Confining the equilibrium size of ³B₂u in two electrons on four charges 1/2 (60° rhombus)

Two electrons move in the continuum around fixed point charges: X(1), X(2), X(3) and X(4) go round a rhombus of side R, whose angle at X(1) is 60°. In atomic units Ĥ = h₁ + h₂ + 1/r₁₂ + C/R, with h = −∇²/2 − (1/2)/r_X(1) − (1/2)/r_X(2) − (1/2)/r_X(3) − (1/2)/r_X(4). Here C/R is the centres' exact repulsion, so C is 5·(1/4)/1 + (1/4)/1.732 ≈ 1.394. The point group is D2h, with X(1) at (0.87, 0, 0)R, X(2) at (0, 0.50, 0)R, X(3) at (−0.87, 0, 0)R and X(4) at (0, −0.50, 0)R. E(R) is the lowest level in ³B₂u (transforming like y). Where is its minimum, with the shape held fixed?

Bounds are rounded outwards (lower ones down, upper ones up), C is rounded down in the bound for small R, and each chord's constant term comes from its rounded slope. Gaps and percentages come from the printed numbers, and the gaps are rounded up.

At each size, h is replaced by certified lower bounds on its levels, and 1/r₁₂ by the smaller (Q r₁₂ Q)⁻¹ on a set Q of orbital pairs. That is Bazley's lower bound on E, and it also gives a ρ below the next level. A normalized ψ of K correlated Gaussians gives the upper bound λ, with residual r = (Ĥ − λ)ψ. For a shift c that makes Ĥ + c positive, (Ĥ − E)(Ĥ − ρ)/(Ĥ + c) ≥ 0. This weighted form of Temple's inequality puts E within the gap μ(ρ + c)/(ρ − λ) of λ, for a certified μ ≥ ⟨r|(Ĥ + c)⁻¹|r⟩, rounded up far enough to cover the rounding of λ. An uncertified scan with a small basis locates the well and guides the choice of sizes. At R = 3.38, where ρ = −0.318 and c = 1.378:

K | λ | weighted gap
8 | −0.3828 | 0.00452·1.06/0.0648 ≤ 0.0740
16 | −0.3847 | 0.000936·1.06/0.0667 ≤ 0.0149
32 | −0.38512 | 0.000153·1.06/0.06712 ≤ 0.00242
64 | −0.385175 | 2.30×10⁻⁵·1.06/0.067175 ≤ 0.000363
128 | −0.3851833 | 2.78×10⁻⁶·1.06/0.0671833 ≤ 0.0000439
256 | −0.38518424 | 4.90×10⁻⁷·1.06/0.06718424 ≤ 0.00000774

The well's lowest upper bound is U = −0.38518424, at R = 3.38. Other sizes, each with its own c, can do with fewer Gaussians where they lie well above that:

R | Bazley | ρ | K | λ | weighted gap | best lower bound L | seconds
1.5 | −0.2526 | −0.190 | 8 | −0.2473 | 0.00671·1.851/0.0573 ≤ 0.2168 | −0.2526 | 12
2.6 | −0.3777 | −0.295 | 64 | −0.374968 | 2.20×10⁻⁵·1.279/0.079968 ≤ 0.000352 | −0.375320 | 19
3.1 | −0.3862 | −0.300 | 128 | −0.3841949 | 2.69×10⁻⁶·1.141/0.0841949 ≤ 0.0000365 | −0.3842314 | 40
3.28 | −0.3871 | −0.318 | 256 | −0.38507352 | 4.92×10⁻⁷·1.087/0.06707352 ≤ 0.00000798 | −0.38508150 | 100
3.34 | −0.3871 | −0.319 | 256 | −0.38516872 | 4.96×10⁻⁷·1.074/0.06616872 ≤ 0.00000806 | −0.38517678 | 110
3.38 | −0.3871 | −0.318 | 256 | −0.38518424 | 4.90×10⁻⁷·1.06/0.06718424 ≤ 0.00000774 | −0.38519198 | 120
3.41 | −0.3871 | −0.318 | 256 | −0.38517220 | 5.00×10⁻⁷·1.064/0.06717220 ≤ 0.00000792 | −0.38518012 | 110
3.46 | −0.3872 | −0.318 | 256 | −0.38510952 | 4.45×10⁻⁷·1.05/0.06710952 ≤ 0.00000697 | −0.38511649 | 110
3.63 | −0.3867 | −0.315 | 128 | −0.3845402 | 2.51×10⁻⁶·0.881/0.0695402 ≤ 0.0000318 | −0.3845720 | 40
4.2 | −0.3816 | −0.307 | 64 | −0.379804 | 1.94×10⁻⁵·0.802/0.072804 ≤ 0.000214 | −0.380018 | 18
6.5 | −0.3502 | −0.272 | 8 | −0.3470 | 0.00344·0.714/0.0750 ≤ 0.0328 | −0.3502 | 11
14 | −0.2945 | −0.280 | 8 | −0.2933 | 0.000342·0.761/0.0133 ≤ 0.0196 | −0.2945 | 10
30 | −0.2706 | −0.270 | 8 | −0.27012 | 0.000170·0.824/0.00012 ≤ 1.16734 | −0.2706 | 15

Scaling lengths by R turns R²Ĥ into a kinetic energy plus R times a fixed potential, so R²E is concave and lies above its chords. Between sizes a and b, R²(E − U) is therefore at least its own chord less |U|(R − a)(b − R). Give each size with L > U the reach w = R√((L − U)/|U|), rounded down. By Cauchy–Schwarz, E stays above U between two sizes whose reaches add up to more than the step between them:

R | L − U | w | w + next w, against the step
1.5 | 0.13258424 | 0.88 | 1.296 > 1.1
2.6 | 0.00986424 | 0.416 | 0.57 > 0.5
3.1 | 0.00095284 | 0.154 | 0.2075 > 0.18
3.28 | 0.00010274 | 0.0535 | 0.0681 > 0.06
3.34 | 0.00000746 | 0.0146 | —
3.38 | −0.00000774 | no reach | —
3.41 | 0.00000412 | 0.0111 | 0.0569 > 0.05
3.46 | 0.00006775 | 0.0458 | 0.1898 > 0.17
3.63 | 0.00061224 | 0.144 | 0.63 > 0.57
4.2 | 0.00516624 | 0.486 | 2.436 > 2.3
6.5 | 0.03498424 | 1.95 | 8.74 > 7.5
14 | 0.09068424 | 6.79 | 23.09 > 16
30 | 0.11458424 | 16.3 | —

For small R, uniting the centres and dropping the electrons' repulsion (1s 2s, charge 2) gives E ≥ −2.5 + 1.3943/R, which is at least −0.18 up to R = 0.6. Its reach there is 0.437, and 1.317 > 0.9 joins it to R = 1.5. For large R, the lowest level of h is above −0.1751 at R = 30 and never falls on stretching (Lieb and Simon), so from there on E ≥ −0.3502 > U. Over all R, then, E is lowest between R = 3.34 and 3.41 (±1.0%). The chords there, rounded down to R²E ≥ 4.36283757 − 2.59272924R and 4.42410795 − 2.61085657R, keep E above −0.3851992 and −0.3851948, so that minimum is in [−0.3851992, −0.38518424]. The minimum is between 0.13518424 and 0.1351992 below separated centres with one 1s electron on a charge 1/2 and one 1s electron on another charge 1/2 (−1/8 − 1/8 = −0.25), a depth known to ±0.0055%. Other ways of breaking up, or of changing shape, may lie lower. Bazley's bounds alone first exceed U at R = 2.6 and 4.2, going outwards.